The second electron miniband of an InAs/InP superlattice with four layers in 9.5 nm

At zero in-plane momentum, an electron's envelope u(z) has H = −(d/dz) p (d/dz) + V, with p = (38.1/m) meV nm² for a relative mass m. These model layers repeat without end:

layer | material | d (nm) | V (meV) | m
1 | InP | 3.5 | 600 | 0.08
2 | InAs | 2.5 | 0 | 0.023
3 | InP | 1 | 600 | 0.08
4 | InAs | 2.5 | 0 | 0.023

Enclose miniband 2 for all Bloch vectors, in meV.

All bounds are rounded outwards (lower ones down, upper ones up). Widths, gaps and percentages come from the printed bounds.

A free (Neumann) cut lets u jump, so it can only lower the levels. A hard (Dirichlet) one forces u = 0, and can only raise them. Neither leaves any dependence on the Bloch vector. Cutting all four interfaces leaves boxes with levels V + p(jπ/d)², from j = 0 if free and j = 1 if hard. Here p ≈ 476.25, 1656.5, 476.25, 1656.5 and pπ²/d² ≈ 383.7, 2616, 4700, 2616. Rounded outwards, the free levels start 0, 0, 600 and the hard ones 984, 2135, 2616.

Cutting through the middles of layers 1 and 3 leaves two wells.

between layers | lowest free levels ≥ | lowest hard levels ≤
1 and 3 | 210.3, 917.4 | 428.2, 1831.8
3 and 1 | 210.3, 917.4 | 428.2, 1831.8

Sorted, these put miniband 2 in [210.3, 428.2] and miniband 3 above 917.4, which proves a gap between them.

Each level is certified by a count. A layer's solution with end values u and w gives ⟨H − E⟩ = a(u² + w²) − 2buw, where q = √(|E − V|/p), a = pq cot qd and b = pq/sin qd (hyperbolic if E < V). Adding these forms gives an exact Schur complement, a cyclic matrix in which neighbouring interfaces couple by −b (the last by +b if u is antiperiodic). So the levels below E number Σ ⌊qd/π⌋, over layers with E > V, plus that matrix's negative pivots (Wittrick–Williams).

By Floquet theory the bottom of miniband 2 is the second antiperiodic level. At E = 386.4, with p and q unrounded in the later columns:

layer | E − V | q | qd | a | b
1 | −213.6 | 0.6697 | 2.344 | 324.87 | 61.77
2 | 386.4 | 0.4830 | 1.207 | 304.22 | 855.94
3 | −213.6 | 0.6697 | 0.670 | 545.41 | 442.43
4 | 386.4 | 0.4830 | 1.207 | 304.22 | 855.94

From the interface before layer 1, the diagonal is 629.09, 629.09, 849.63, 849.63 and the corner entry 855.94. These rounded entries have pivots 629, 623, −326, 1.3, of the same signs as the exact ones, so the count is 0 + 1 = 1 and the bottom is above 386.4.

The top of miniband 2 is the second periodic level. At E = 428.2:

layer | E − V | q | qd | a | b
1 | −171.8 | 0.6006 | 2.102 | 294.713 | 70.965
2 | 428.2 | 0.5084 | 1.271 | 260.287 | 881.517
3 | −171.8 | 0.6006 | 0.601 | 532.185 | 448.778
4 | 428.2 | 0.5084 | 1.271 | 260.287 | 881.517

From the interface before layer 1, the diagonal is 555.000, 555.000, 792.472, 792.472 and the corner entry −881.517. These rounded entries have pivots 555, 546, −631, −0.30, of the same signs as the exact ones, so the count is 0 + 2 = 2 and the top is below 428.2.

Bisecting on the same count gives the levels for each choice of cut:

cut at | bottom ≥ | top ≤ | excess over the last row's width | time
every interface | 0 | 2135 | 5021% | –
every barrier | 210.3 | 428.2 | 423% | 0.2 s
middle of layer 1 only | 386.49 | 428.18 | none to these digits | 74 ms on average
middle of layer 2 only | 284 | 889 | 1351% | –
middle of layer 3 only | 226 | 429 | 387% | –
middle of layer 4 only | 284 | 889 | 1351% | –
no cut | 386.49 | 428.18 | – | 51 ms

With no cut, the bottom is also at most 386.50 and the top at least 428.17, so the width lies in [41.67, 41.69]. Miniband 1 ends in [226.55, 226.56], so the gap below lies in [159.93, 159.95]. Miniband 3 starts in [917.49, 917.50], so the gap above lies in [489.31, 489.33].